Ranking 5 shapes of H₅⁴⁺

Shape I: Sites 1–5 are fixed in the xy plane at (0,0), (0,1), (1,1), (2,1) and (2,2), in units of 2.2.
Shape II: Sites 1–5 are fixed at (0,1,1), (1,0,0), (2,1,1), (3,0,2) and (3,2,2), in units of 2.2/√3.
Shape III: Sites 1–5 are fixed at (0,0,0), (1,1,1), (2,0,2), (3,1,1) and (4,2,2), in units of 2.2/√3.
Shape IV: Sites 1–5 are fixed at (0,0,0), (1,1,1), (2,2,0), (3,3,1) and (4,4,0), in units of 2.2/√3.
Shape V: Sites 1–5 are fixed at (0,0,1), (1,1,0), (1,1,2), (1,1,4) and (2,2,3), in units of 2.2/√3.
Each site holds a proton. An electron in ℝ³ has H = −½Δ − Σ Zᵢ/rᵢ in atomic units, Zᵢ being the 5 charges and rᵢ its distances to them. How do I, II, III, IV and V rank by the ground energy E, and by E + U with the nuclear repulsion U?

Bounds are rounded outwards (lower ones down, upper ones up). Differences and the percentage come from the printed bounds.

First, each one's point group, its repulsion, and the upper bound from an atomic orbital exp(−Zᵢrᵢ) on the best site:
I (C₂h): U = 4/2.2 + 2/√9.68 + 1/4.4 + 2/√24.2 + 1/√38.72 is in [3.2555, 3.2556]. Site 3 feels the potential 2/2.2 + 2/3.11 ≈ 1.55, and gives E ≤ −2.01.
II (C₁): U = 4/2.2 + 2/√(19.36/3) + 1/√(38.72/3) + 2/√(53.24/3) + 1/4.4 is in [3.5858, 3.5859]. Site 3 feels the potential 3/2.2 + 1/2.54 ≈ 1.76, and gives E ≤ −2.19.
III (C₂): U = 4/2.2 + 1/√(19.36/3) + 2/√(38.72/3) + 2/√(53.24/3) + 1/√38.72 is in [3.4039, 3.4040]. Site 2 feels the potential 2/2.2 + 1/2.54 + 1/4.21 ≈ 1.54, and gives E ≤ −1.99.
IV (C₂v): U = 4/2.2 + 3/√(38.72/3) + 2/√(91.96/3) + 1/√(154.88/3) is in [3.1536, 3.1537]. Site 3 feels the potential 2/2.2 + 2/3.59 ≈ 1.47, and gives E ≤ −1.92.
V (C₂h): U = 4/2.2 + 2/√(19.36/3) + 2/√(53.24/3) + 1/4.4 + 1/√(77.44/3) is in [3.5043, 3.5044]. Site 3 feels the potential 2/2.2 + 2/2.54 ≈ 1.70, and gives E ≤ −2.14.

By Lieb's monotonicity theorem, E can't fall if none of the 10 distances shrinks.
E(III) ≤ E(IV): going from one to the other stretches R₁₄ from 4.21 to 5.54, R₁₅ from 6.22 to 7.19, R₂₄ from 2.54 to 3.59 and R₂₅ from 4.21 to 5.54.
E(V) ≤ E(I): sending V's sites 1–5 to I's 2, 1, 3, 5, 4 stretches R₁₄ from 4.21 to 4.92, R₂₃ from 2.54 to 3.11, R₂₄ from 5.08 to 6.22, R₂₅ from 4.21 to 4.92 and R₃₄ from 2.54 to 3.11.

Write E = −k²/2. Relative to −½Δ + k²/2, each k/rᵢ has the eigenvalue 1/n on the nth shell of Sturmians (hydrogen orbitals with exponent k) about its site. Raising these to 1/(N+1) past shell N can only strengthen the attraction, and dropping them only weaken it, so finite matrices enclose E (Birman–Schwinger). The table has these enclosures, and how many of the 10 pairs they order.
N | I | II | III | IV | V | by E | by E+U | time
2 | [−2.85, −1.32] | [−2.89, −1.47] | [−2.87, −1.43] | [−2.85, −1.29] | [−2.88, −1.43] | 0 | 0 | 0.1 s
4 | [−2.20, −1.88] | [−2.35, −2.15] | [−2.29, −2.01] | [−2.18, −1.81] | [−2.30, −2.06] | 0 | 0 | 0.2 s
6 | [−2.129, −2.064] | [−2.314, −2.277] | [−2.237, −2.184] | [−2.093, −2.005] | [−2.255, −2.211] | 8 | 7 | 0.3 s
9 | [−2.114, −2.097] | [−2.304, −2.292] | [−2.225, −2.210] | [−2.075, −2.053] | [−2.245, −2.231] | 10 | 10 | 2.0 s

With the best bounds above, the differences in E are V − II in [0.047, 0.073], III − V in [0.006, 0.035], I − III in [0.096, 0.128] and IV − I in [0.022, 0.061]. So II < V < III < I < IV. The widest enclosure is 10% of the least difference between II and IV, 0.217. The single orbitals wrongly put I below III. The differences in E + U are I − IV in [0.040, 0.080], III − I in [0.020, 0.053], V − III in [0.065, 0.095] and II − V in [0.008, 0.035]. So IV < I < III < V < II.